Temple's inequality for the spin-1/2 XXZ model on a graph of five sites and six bonds

The bonds ⟨ij⟩ are 1–2, 1–3, 2–3, 2–4, 3–4, 3–5. H = Σ J [Δ SᵢᶻSⱼᶻ − SᵢˣSⱼˣ − SᵢʸSⱼʸ], in the sector whose total Sᶻ is N below its maximum. Enclose the lowest eigenvalue E₀ for
  (a) N = 2; J = 4; Δ = 1
  (b) N = 2; J = 4; Δ = −2
  (c) N = 2; J = 4; Δ = −1/2

Bounds on energies and overlaps are rounded outwards (lower ones down, upper ones up). Percentages come from the rounded numbers as printed.

(a) No off-diagonal element is positive, so by Perron–Frobenius some ground state is nonnegative and has every symmetry. Up to the site permutation (1 4), the amplitudes (with their weights) are ψ₁ on ↓↓↑↑↑ (2), ψ₂ on ↓↑↓↑↑ (2), ψ₃ on ↓↑↑↓↑ (1), ψ₄ on ↓↑↑↑↓ (2), ψ₅ on ↑↓↓↑↑ (1), ψ₆ on ↑↓↑↑↓ (1), ψ₇ on ↑↑↓↑↓ (1). The weight w counts the configurations that share an amplitude. H is symmetric for the squared norm Σ wψ², and ⟨H⟩ = Σ wψ(Hψ)/Σ wψ². On the amplitudes, H acts as
  (Hψ)₁ = −2ψ₂ − 2ψ₃ − 2ψ₅
  (Hψ)₂ = −2ψ₁ − 2ψ₂ − 2ψ₃ − 2ψ₄ − 2ψ₅
  (Hψ)₃ = −4ψ₁ − 4ψ₂ − 2ψ₃
  (Hψ)₄ = −2ψ₂ − 2ψ₆ − 2ψ₇
  (Hψ)₅ = −4ψ₁ − 4ψ₂ − 4ψ₅ − 2ψ₆
  (Hψ)₆ = −4ψ₄ − 2ψ₅ − 2ψ₆ − 2ψ₇
  (Hψ)₇ = −4ψ₄ − 2ψ₆

Delete row and column 5. What is left maps (3, 4, 5, 3, 4, 3) to (−18, −30, −38, −22, −26, −20), so none of its levels is below the smallest entry-by-entry ratio of the second vector to the first (Barta). By interlacing, the second level of these equations is at least β = −38/5. Then ⟨(H − E₀)(H − β)⟩ ≥ 0 gives E₀ ≥ ⟨H⟩ − σ²/(β − ⟨H⟩), for a state of variance σ² with ⟨H⟩ < β (Temple), while E₀ ≤ ⟨H⟩.

ψ = (2, 2, 2, 1, 4, 2, 1) has Hψ = (−16, −22, −20, −10, −36, −18, −8), and
  ⟨ψ|ψ⟩ = 8 + 8 + 4 + 2 + 16 + 4 + 1 = 43
  ⟨ψ|Hψ⟩ = −64 − 88 − 40 − 20 − 144 − 36 − 8 = −400
  ⟨Hψ|Hψ⟩ = 512 + 968 + 400 + 200 + 1296 + 324 + 64 = 3764
So ⟨H⟩ = −400/43 ≤ −9.3023 and σ² = 3764/43 − (400/43)² ≈ 1.0016. In terms of the three sums, Temple's bound is (β⟨ψ|Hψ⟩ − ⟨Hψ|Hψ⟩)/(β⟨ψ|ψ⟩ − ⟨ψ|Hψ⟩), so E₀ ≥ [−(38/5)·(−400) − 3764]/[−(38/5)·43 + 400] = −1810/183 ≥ −9.8908.

ψ = (7, 9, 9, 4, 14, 7, 3) has Hψ = (−64, −86, −82, −38, −134, −64, −30), and
  ⟨ψ|ψ⟩ = 98 + 162 + 81 + 32 + 196 + 49 + 9 = 627
  ⟨ψ|Hψ⟩ = −896 − 1548 − 738 − 304 − 1876 − 448 − 90 = −5900
  ⟨Hψ|Hψ⟩ = 8192 + 14792 + 6724 + 2888 + 17956 + 4096 + 900 = 55548
So ⟨H⟩ = −5900/627 ≤ −9.4098 and σ² = 55548/627 − (5900/627)² ≈ 0.0473. Then E₀ ≥ [−(38/5)·(−5900) − 55548]/[−(38/5)·627 + 5900] ≥ −9.4361. This state's squared overlap with the ground state is at least (β − ⟨H⟩)/(β − E₀) (Eckart), and so by the lower bound at least 0.985.

Hence −9.4361 ≤ E₀ ≤ −9.4098, a gap of 0.49% of the trial energy's depth below the best unsymmetrized configuration (at −4). Numerically (uncertified) E₀ ≈ −9.4154, so the lower bound has 79% of the slack.

(b) Now
  (Hψ)₁ = −2ψ₂ − 2ψ₃ − 2ψ₅
  (Hψ)₂ = −2ψ₁ + 4ψ₂ − 2ψ₃ − 2ψ₄ − 2ψ₅
  (Hψ)₃ = −4ψ₁ − 4ψ₂ + 4ψ₃
  (Hψ)₄ = −2ψ₂ − 2ψ₆ − 2ψ₇
  (Hψ)₅ = −4ψ₁ − 4ψ₂ + 8ψ₅ − 2ψ₆
  (Hψ)₆ = −4ψ₄ − 2ψ₅ + 4ψ₆ − 2ψ₇
  (Hψ)₇ = −4ψ₄ − 2ψ₆

Delete row and column 4. What is left maps (5, 3, 4, 3, 1, 1) to (−20, −12, −16, −10, −4, −2), so β = −4.

ψ = (2, 2, 2, 4, 2, 3, 4) has Hψ = (−12, −12, −8, −18, −6, −16, −22), and
  ⟨ψ|ψ⟩ = 8 + 8 + 4 + 32 + 4 + 9 + 16 = 81
  ⟨ψ|Hψ⟩ = −48 − 48 − 16 − 144 − 12 − 48 − 88 = −404
  ⟨Hψ|Hψ⟩ = 288 + 288 + 64 + 648 + 36 + 256 + 484 = 2064
So ⟨H⟩ = −404/81 ≤ −4.9876 and σ² = 2064/81 − (404/81)² ≈ 0.6048. Then E₀ ≥ [−4·(−404) − 2064]/[−4·81 + 404] = −28/5 = −5.6.

ψ = (7, 6, 6, 10, 5, 8, 11) has Hψ = (−34, −32, −28, −50, −28, −40, −56), and
  ⟨ψ|ψ⟩ = 98 + 72 + 36 + 200 + 25 + 64 + 121 = 616
  ⟨ψ|Hψ⟩ = −476 − 384 − 168 − 1000 − 140 − 320 − 616 = −3104
  ⟨Hψ|Hψ⟩ = 2312 + 2048 + 784 + 5000 + 784 + 1600 + 3136 = 15664
So ⟨H⟩ = −3104/616 = −388/77 ≤ −5.0389 and σ² = 15664/616 − (3104/616)² ≈ 0.0374. Then E₀ ≥ [−4·(−3104) − 15664]/[−4·616 + 3104] = −5.075. This state's squared overlap with the ground state is at least 0.966.

Hence −5.075 ≤ E₀ ≤ −5.0389, a gap of 0.72% of the trial energy's depth below the best unsymmetrized configuration (at 0). Numerically E₀ ≈ −5.0427, so the lower bound has 89% of the slack.

(c) Now
  (Hψ)₁ = −2ψ₂ − 2ψ₃ − 2ψ₅
  (Hψ)₂ = −2ψ₁ + ψ₂ − 2ψ₃ − 2ψ₄ − 2ψ₅
  (Hψ)₃ = −4ψ₁ − 4ψ₂ + ψ₃
  (Hψ)₄ = −2ψ₂ − 2ψ₆ − 2ψ₇
  (Hψ)₅ = −4ψ₁ − 4ψ₂ + 2ψ₅ − 2ψ₆
  (Hψ)₆ = −4ψ₄ − 2ψ₅ + ψ₆ − 2ψ₇
  (Hψ)₇ = −4ψ₄ − 2ψ₆

Delete row and column 2. What is left maps (2, 2, 4, 3, 5, 5) to (−10, −6, −20, −12, −27, −26), so β = −27/5.

ψ = (3, 3, 3, 2, 3, 2, 2) has Hψ = (−18, −19, −21, −14, −22, −16, −12), and
  ⟨ψ|ψ⟩ = 18 + 18 + 9 + 8 + 9 + 4 + 4 = 70
  ⟨ψ|Hψ⟩ = −108 − 114 − 63 − 56 − 66 − 32 − 24 = −463
  ⟨Hψ|Hψ⟩ = 648 + 722 + 441 + 392 + 484 + 256 + 144 = 3087
So ⟨H⟩ = −463/70 ≤ −6.6142 and σ² = 3087/70 − (463/70)² ≈ 0.3512. Then E₀ ≥ [−(27/5)·(−463) − 3087]/[−(27/5)·70 + 463] = −2934/425 ≥ −6.9036.

ψ = (13, 14, 14, 11, 15, 12, 10) has Hψ = (−86, −92, −94, −72, −102, −82, −68), and
  ⟨ψ|ψ⟩ = 338 + 392 + 196 + 242 + 225 + 144 + 100 = 1637
  ⟨ψ|Hψ⟩ = −2236 − 2576 − 1316 − 1584 − 1530 − 984 − 680 = −10906
  ⟨Hψ|Hψ⟩ = 14792 + 16928 + 8836 + 10368 + 10404 + 6724 + 4624 = 72676
So ⟨H⟩ = −10906/1637 ≤ −6.6621 and σ² = 72676/1637 − (10906/1637)² ≈ 0.0111. Then E₀ ≥ [−(27/5)·(−10906) − 72676]/[−(27/5)·1637 + 10906] ≥ −6.6710. This state's squared overlap with the ground state is at least 0.992.

Hence −6.6710 ≤ E₀ ≤ −6.6621, a gap of 0.13% of the trial energy's depth below the best unsymmetrized configuration (at 0). Numerically E₀ ≈ −6.66353, so the lower bound has 84% of the slack.